Two proposed lower bounds for one electron and charges 1/2 and 1/4 at R = 3.6

In atomic units and in the continuum, h = −∇²/2 − 1/(2r₁) − 1/(4r₂), with the centres fixed 3.6 apart. E is its lowest level.
Test these claims.
(a) By Teller's theorem the total energy, with the repulsion (1/8)/3.6, is at least that of the separated parts, so E ≥ −1/8 − (1/8)/3.6.
(b) The first atom has at least −1/8, and by Newton's theorem its cloud feels at most (1/4)/3.6 from the other centre, so E ≥ −1/8 − (1/4)/3.6.

Final and intermediate bounds are rounded outwards (lower ones down, upper ones up), with their coefficients and those of P rounded in the safe direction. The gap comes from the printed bounds.

1. A bound that holds. Put ξ = (r₁ + r₂)/3.6, η = (r₂ − r₁)/3.6, x = (1 − η)/2 and ψ = (ξ + c)^σ·e^(βη − pξ)P(x), with σ = 2.7/(2p) − 1. Then hψ/ψ + 2p²/3.6² = (GP/P − f)/(2r₁r₂), where y = 1/(ξ + c),
f = σ[2pc + σ + 1 − 2(p(c² − 1) + cσ)y + (σ − 1)(c² − 1)y²] and GP = x(1 − x)(4(p² − β²)P + 4βP′ − P″) + (1 − 2x)((2β − 0.9)P − P′).
By Barta's inequality, P > 0 and GP ≥ P·max f prove that h is at least −2p²/R², with R the distance between the centres. P comes from the power series, and a polynomial is nonnegative on [0, 1] if its coefficients' running sums are.
At p = 1.13, σ = 2.7/2.26 − 1 ≈ 0.19469, and c = 0.9 gives f ≤ 0.629 + 0.016y + 0.030y² ≤ 0.646 for 0 < y ≤ 1/1.9.
With β = 0.4, P = 1 − 0.746x + 0.634x² − 0.155x³ + 0.111x⁴ has GP − 0.646P = 0.002516x − 0.0011936x² − 0.001082x³ + 0.0356576x⁴ + 0.5001816x⁵ − 0.4959036x⁶, with running sums 0, 0.002516, 0.0013224, 0.0002404, 0.035898, 0.5360796, 0.040176.
So E ≥ −2·1.13²/3.6² ≥ −0.19706.

2. A trial state. Take e^(−1.06ξ)Y with Y = 1 + 0.6η + 0.3η². The volume element is (ξ² − η²)dξ dη. So for charges Z₁ and Z₂ and a decay rate w in ξ, ⟨h⟩ = 2⟨w²(ξ² − 1) + (1 − η²)Y′²/Y² − R(Z₁ + Z₂)ξ − R(Z₁ − Z₂)η⟩/(R²⟨ξ² − η²⟩), with separate averages over ξ and η. The weight e^(−2.12ξ) on ξ > 1 gives ⟨ξ⟩ = 78/53 and ⟨ξ²⟩ = 6709/2809. Also
Y² = 1 + 1.2η + 0.96η² + 0.36η³ + 0.09η⁴ and (1 − η²)Y′² = 0.36 + 0.72η − 0.72η³ − 0.36η⁴.
The weight Y² has mean 1.338 on |η| < 1, and gives ⟨η⟩ = 236/669, ⟨η²⟩ = 5651/14049 and ⟨(1 − η²)Y′²/Y²⟩ = 48/223. So
⟨h⟩ ≈ 2(1.06²·1.38839 + 0.215247 − 2.7·1.47170 − 0.9·0.352765)/(3.6²(2.38839 − 0.402235)), and ⟨h⟩ ≤ −0.19547.

3. The claims.
(a) comes to −0.15973 (rounded down), and is false: the trial state lies at least 0.03574 below it. Teller's theorem is about the Thomas–Fermi functional, not the Schrödinger equation.
(b) comes to −0.19445 (rounded down), and is false: the trial state lies at least 0.00102 below it. Newton's theorem needs a spherical cloud, and the electron can move towards the other centre.

Result: −0.19706 ≤ E ≤ −0.19547. The gap is 0.81% of the trial state's total binding, 0.19547.